Effective mass along ∇z from the ground state's density, in a tetragonal lattice with space group P4/ncc

In the infinite continuum, H = −∇² + (∇²√ρ)/√ρ has ground state √ρ, where

ρ = 1 − 0.25 C₁ − 0.5 C₂
C₁ = sin x sin 2z + sin y sin 2z
C₂ = sin 2x cos y sin z − cos x sin 2y sin z

The coordinates are the phases of the reciprocal basis vectors, in which ∇² = ∂x² + ∂y² + 0.25∂z². For small k along ∇z the lowest band is φ|k|². Bound φ = m/m*, which is also a mean-field condensate's superfluid fraction at this density.

Bounds are rounded outwards (lower ones down, upper ones up). Percentages come from the printed numbers.

For periodic u, the state √ρ exp(iκ(z + u)) has energy κ²J, where J = ⟨ρ|∇(z + u)|²⟩ is a mean over the cell. The best u is exact to order κ², so φ = min J/0.25. Subdividing the cell proves 0.23 ≤ ρ ≤ 1.77, so φ ≥ 0.23. By Cauchy–Schwarz, any conserved current also gives a lower bound. A uniform one gives φ ≥ 1/⟨1/ρ⟩ ≥ 0.88, and straight streamlines (Leggett) the mean of each line's harmonic mean, φ ≥ 0.89. At fixed z, ρ averages to 1, so no u(z) improves on φ ≤ 1.

Any u has a residual r = ∇·ρ∇(z + u), and correcting it would lower J by exactly ⟨r (−∇·ρ∇)⁻¹ r⟩. Replacing ρ there by its extremes puts the minimum between J − R/0.23 and J − R/1.77, where R = ⟨r (−∇²)⁻¹ r⟩. These 14 waves are needed, with −∇²f = tf:

wave | t | mean square
f₁ = sin x cos 2z + sin y cos 2z | 2 | 1/2
f₂ = sin 2x cos y cos z − cos x sin 2y cos z | 5.25 | 1/4
f₃ = sin 2z | 1 | 1/2
f₄ = sin x sin y sin 2z | 3 | 1/8
f₅ = sin 4z | 4 | 1/2
f₆ = cos 2x sin 2z + cos 2y sin 2z | 5 | 1/2
f₇ = sin x sin y sin 4z | 6 | 1/8
f₈ = cos 2x sin 4z + cos 2y sin 4z | 8 | 1/2
f₉ = cos 3x cos y sin z − cos x cos 3y sin z | 10.25 | 1/4
f₁₀ = sin 3x sin y sin 2z + sin x sin 3y sin 2z | 11 | 1/4
f₁₁ = cos 3x cos y sin 3z − cos x cos 3y sin 3z | 12.25 | 1/4
f₁₂ = cos 4x sin 2z + cos 4y sin 2z | 17 | 1/2
f₁₃ = sin 3x sin 3y sin 2z | 19 | 1/8
f₁₄ = cos 4x cos 2y sin 2z + cos 2x cos 4y sin 2z | 21 | 1/4

∇z·∇C₁ = 0.5 f₁ and ∇z·∇C₂ = 0.25 f₂. So u = 0 has r = −0.125 f₁ − 0.125 f₂ and R = 0.125²×(1/2)/2 + 0.125²×(1/4)/5.25 ≈ 0.004650, giving 0.919 ≤ φ ≤ 0.990. Next vary u in f₁ and f₂.

−∇·(C₁∇f₁) = f₅ + 3 f₇ − f₈
−∇·(C₂∇f₁) = (7/8) f₉ − (9/8) f₁₁
−∇·(C₁∇f₂) = −(27/16) f₉ − (31/16) f₁₁
−∇·(C₂∇f₂) = (1/8) f₃ − (3/8) f₄ + (5/16) f₆ − (11/8) f₁₀ − (17/16) f₁₂ − (19/8) f₁₃ − (21/16) f₁₄

With coefficients c₁ and c₂, J = 0.25 + 0.125 c₁ + 0.0625 c₂ + c₁² + 1.3125 c₂². Near its minimum, u = −0.062 f₁ − 0.024 f₂ has J ≈ 0.24535 and
r = −0.001 f₁ + 0.001 f₂ − 0.0015 f₃ + 0.0045 f₄ − 0.0155 f₅ − 0.00375 f₆ − 0.0465 f₇ + 0.0155 f₈ − 0.017 f₉ + 0.0165 f₁₀ + 0.0465 f₁₁ + 0.01275 f₁₂ + 0.0285 f₁₃ + 0.01575 f₁₄.
Then R ≈ 0.000164 (its largest parts being 27% from f₇, 27% from f₁₁ and 18% from f₅), so 0.9785 ≤ φ ≤ 0.9811. The best u has the symmetry of ∇z·∇ρ, and all such waves up to a cutoff give:

symmetrized waves in u | J/0.25 ≤ | φ ≥ | φ ≤ | width/(1 − φ) | time
9 with t ≤ 5.25 | 0.9813 | 0.9789 | 0.9810 | 11% | 4 ms
20 with t ≤ 10.25 | 0.9810 | 0.9797 | 0.9809 | 6.2% | 5 ms
45 with t ≤ 18 | 0.98072 | 0.98048 | 0.98069 | 1.1% | 1 ms
103 with t ≤ 33 | 0.980657 | 0.980637 | 0.980654 | 0.088% | 5 ms
228 with t ≤ 56.25 | 0.9806514 | 0.9806485 | 0.9806510 | 0.013% | 16 ms
488 with t ≤ 94.25 | 0.98065052 | 0.98065028 | 0.98065049 | 0.0011% | 32 ms

So 1.01973130 ≤ m*/m ≤ 1.01973152. Second order in ρ − 1 gives 1 − 0.004650/0.25, which is provably too high, by about 3.9% of 1 − φ. Along ∇x, φ lies in [0.9594, 0.9596], so that direction is heavier.

Changing the modulation gives:

ρ | second order | certified φ
1 − 0.125 C₁ − 0.25 C₂ | 0.9953 | [0.9953, 0.9954]
1 − 0.5 C₂ | 0.9970 | [0.9969, 0.9970]
1 − 0.25 C₁ | 0.9844 | [0.9839, 0.9840]